Spin conditions in density-matrix bounds: H₂BSiH₂, (7e, 8o)

The model geometry is planar C2v, with these bond lengths in Å: B–Si 1.93; B–H1, B–H2 1.20; Si–H3, Si–H4 1.49. Angles: H1–B–Si 120°, H3–Si–B 125°. H is the Coulomb Hamiltonian of 7 electrons in the 8 natural orbitals of a ²B₁ CASSCF/cc-pVDZ solution, with 8 inner orbitals (5 a₁, 1 b₁, 2 b₂) kept full. This finite model is defined by its integrals in double precision, and its lower bounds say nothing about the continuum.

Orbitals (C2v labels; main atomic weights):
1 (a₁): σ(B–H); H1/H2 1s 50%, B 2s 35%
2 (b₂): σ(B–H); B 2p 51%, H1/H2 1s 47%
3 (a₁): σ(B–Si); B 2p 36%, Si 3p 34%
4 (b₁): π(B–Si); Si 3p 73%, B 2p 26%
5 (a₁): σ*(B–Si); Si 3s 27%, B 2s 26%, B 2p 16%, non-valence 10%
6 (a₁): σ*(B–H); H1/H2 1s 44%, B 2p 24%
7 (b₂): σ*(B–H); H1/H2 1s 50%, B 2p 43%
8 (b₁): π*(B–Si); B 2p 65%, Si 3p 24%, non-valence 11%

The determinant Φ with occupations |22210000⟩ and unpaired spins up lies at −315.8726 hartree. E is H's lowest doublet eigenvalue, in millihartree (mEh) from there, and −E will be called the correlation energy. How much does each way of imposing the spin tighten the lower bound, and can the bounds order the doublet and the quartet of this H?

Energy bounds are rounded outwards (lower ones down, upper ones up). The gaps and percentages that follow come from the printed numbers.

⟨H⟩ is linear in the one- and two-electron density matrices (the moments), so its minimum under conditions that every state obeys is a lower bound, here certified in interval arithmetic. The minimizing moments are called the optimum. With annihilators a, occupations n = a†a and their total N, ⟨B†B⟩ ≥ 0 for any linear combination B of monomials aa (D), a†a† (Q) or a†a (G). For aaa (T1) or a†aa (T2), the three-electron terms cancel in ⟨B†B + BB†⟩ ≥ 0. T2′ is ⟨B†B + CC†⟩ ≥ 0, where C is of type a†aa and B adds single annihilators to it.

Full CI (588 ²B₁ functions) gives a state Ψ with the leading weights |22210000⟩ 0.962, |22101001⟩ 0.0064, |11210110⟩ 0.0057, |22012000⟩ 0.0055, |20210020⟩ 0.0033, |02210200⟩ 0.0026 and occupations 1.981, 1.979, 1.972, 0.993, 0.025, 0.019, 0.018, 0.013. Ψ proves E ≤ −53.961 and is numerically exact, so a lower bound's gap to that is its own slack. The lowest quartet (⁴A₁, led by |22110001⟩ 0.850, |12210001⟩ 0.117) is at most 234.347 and the lowest sextet (⁶B₂, led by |21111001⟩ 0.931, |12110011⟩ 0.025) is at most 672.4.

With only ⟨X(N − 7)⟩ = 0, for X = 1 or a†a, every spin is admitted. ⟨X(S_z − 1/2)⟩ = 0 admits every S ≥ 1/2. ⟨S²⟩ = 3/4 can also be put on spin-averaged moments. One can also fix ⟨S²⟩ together with any S_z of the doublet. In the top component, S_z = 1/2, which is Ψ's and has 4 ↑ and 3 ↓ electrons, ⟨S₋S₊⟩ = 3/4 − 1/2×3/2 = 0, so ⟨XS₊⟩ = 0 as well.

Lower bounds on E, with gaps over the correlation energy (– was not run):
imposed | moments | DQG | DQG+T1 | DQG+T1+T2′ | seconds | ⟨S²⟩ at DQG
no spin | 352 | −67.95 (26%) | −60.28 (12%) | −54.285 (0.60%) | 0.1/0.2/1.4 | 0.72
S², averaged | 352 | −67.84 (26%) | −59.53 (10%) | −54.284 (0.60%) | 0.1/0.2/1.4 | 0.75
S_z = 1/2 alone | 876 | −63.79 (18%) | −56.85 (5.4%) | – | 0.6/1 | 0.76
S², S_z = 1/2, S₊ | 876 | −63.51 (18%) | −56.62 (4.9%) | −54.126 (0.31%) | 0.5/1.0/7.0 | 0.75

The top component closes 31% of the averaged DQG gap.

With S_z = 1/2 alone, the DQG optimum breaks ⟨XS₊⟩ = 0 for X = a†₄↓a₄↑.
term of XS₊ | Ψ | that optimum
a†₁↑a†₄↓a₄↑a₁↓ | 0.000 | −0.001
a†₂↑a†₄↓a₄↑a₂↓ | 0.000 | 0.001
a†₃↑a†₄↓a₄↑a₃↓ | −0.001 | 0.000
n₄↓ − n₄↑n₄↓ | 0.002 | 0.007
a†₄↓a†₅↑a₅↓a₄↑ | −0.001 | 0.000
a†₄↓a†₆↑a₆↓a₄↑ | 0.000 | 0.000
a†₄↓a†₇↑a₇↓a₄↑ | 0.000 | −0.001
a†₄↓a†₈↑a₈↓a₄↑ | 0.000 | 0.000
sum | 0.000 | 0.006

Even in the top component, the DQG optimum violates T1, for example on orbitals 1 [σ(B–H)], 3 [σ(B–Si)], 5 [σ*(B–Si)] and 6 [σ*(B–H)]. Take B₁ = a₆↓a₅↑a₃↑ and B₂ = a₆↓a₅↑a₁↑ (braces are anticommutators).
rounded mean of | Ψ | DQG
{B₁†, B₁} = n₃↑n₅↑n₆↓ + (1−n₃↑)(1−n₅↑)(1−n₆↓) = 1 − n₃↑ − n₅↑ − n₆↓ + n₃↑n₅↑ + n₃↑n₆↓ + n₅↑n₆↓ | 0.0025 | 0.0010
{B₂†, B₂} = n₁↑n₅↑n₆↓ + (1−n₁↑)(1−n₅↑)(1−n₆↓) | 0.0050 | 0.0004
{B₁†, B₂} = [n₅↑n₆↓ − (1−n₅↑)(1−n₆↓)]a†₃↑a₁↑ = −(1 − n₅↑ − n₆↓)a†₃↑a₁↑ | −0.0004 | −0.0024
In the last column the cross term's size exceeds the Cauchy–Schwarz limit √(0.0010×0.0004) = 0.0006. For B = B₁ + B₂, ⟨B†B + BB†⟩ = 0.0010 + 0.0004 − 2×0.0024 = −0.0034, against 0.0067 in Ψ. Alone, this 2×2 block gains next to nothing.

There too, the DQG optimum violates T2, for example on orbitals 2 [σ(B–H)], 3 [σ(B–Si)], 4 [π(B–Si)] and 8 [π*(B–Si)]. Take B₁ = a†₃↑a₃↓a₂↓ and B₂ = a†₈↑a₄↓a₂↓.
rounded mean of | Ψ | DQG
{B₁†, B₁} = n₂↓(1−n₃↑)n₃↓ + (1−n₂↓)n₃↑(1−n₃↓) = n₃↑ − n₂↓n₃↑ + n₂↓n₃↓ − n₃↑n₃↓ | 0.0040 | 0.0012
{B₂†, B₂} = n₂↓n₄↓(1−n₈↑) + (1−n₂↓)(1−n₄↓)n₈↑ | 0.0021 | 0.0008
{B₁†, B₂} = [n₂↓ + (1−n₂↓)]a†₃↓a†₈↑a₄↓a₃↑ = a†₃↓a†₈↑a₄↓a₃↑ | 0.0020 | 0.0030
In the last column the cross term's size exceeds the Cauchy–Schwarz limit √(0.0012×0.0008) = 0.0010. For B = B₁ − B₂, ⟨B†B + BB†⟩ = 0.0012 + 0.0008 − 2×0.0030 = −0.0040, against 0.0021 in Ψ. Alone, this 2×2 block gains next to nothing.

With averaged moments, the DQG optimum violates T1, for example on orbitals 3 [σ(B–Si)], 4 [π(B–Si)], 5 [σ*(B–Si)] and 8 [π*(B–Si)]. Take B₁ = a₈↓a₅↑a₄↑ and B₂ = a₄↓a₄↑a₃↑.
rounded mean of | averaged Ψ | DQG
{B₁†, B₁} = n₄↑n₅↑n₈↓ + (1−n₄↑)(1−n₅↑)(1−n₈↓) = 1 − n₄↑ − n₅↑ − n₈↓ + n₄↑n₅↑ + n₄↑n₈↓ + n₅↑n₈↓ | 0.4926 | 0.4953
{B₂†, B₂} = n₃↑n₄↑n₄↓ + (1−n₃↑)(1−n₄↑)(1−n₄↓) | 0.0040 | 0.0020
{B₁†, B₂} = −[n₄↑ + (1−n₄↑)]a†₅↑a†₈↓a₄↓a₃↑ = −a†₅↑a†₈↓a₄↓a₃↑ | 0.0315 | 0.0451
In the last column the cross term's size exceeds the Cauchy–Schwarz limit √(0.4953×0.0020) = 0.0315. For B = B₁ − 8B₂, ⟨B†B + BB†⟩ = 0.4953 + 64×0.0020 − 16×0.0451 = −0.0983, against 0.2446 in the averaged Ψ.

The quartet is bounded with averaged moments and ⟨S²⟩ = 15/4. With the top component's bounds and the two trial energies, that encloses its height above the doublet.
conditions | quartet ≥ | at least | at most
DQG | 164.9 | 164.9 − (−53.961) = 218.861 | 234.347 − (−63.51) = 297.857
DQG+T1 | 200.6 | 200.6 − (−53.961) = 254.561 | 234.347 − (−56.62) = 290.967
DQG+T1+T2′ | 206.3 | 206.3 − (−53.961) = 260.261 | 234.347 − (−54.126) = 288.473
DQG proves that the doublet is the lower of the two in these orbitals, and the last rung pins the splitting to a width of 28.212, or 9.8% of the trial energies' difference.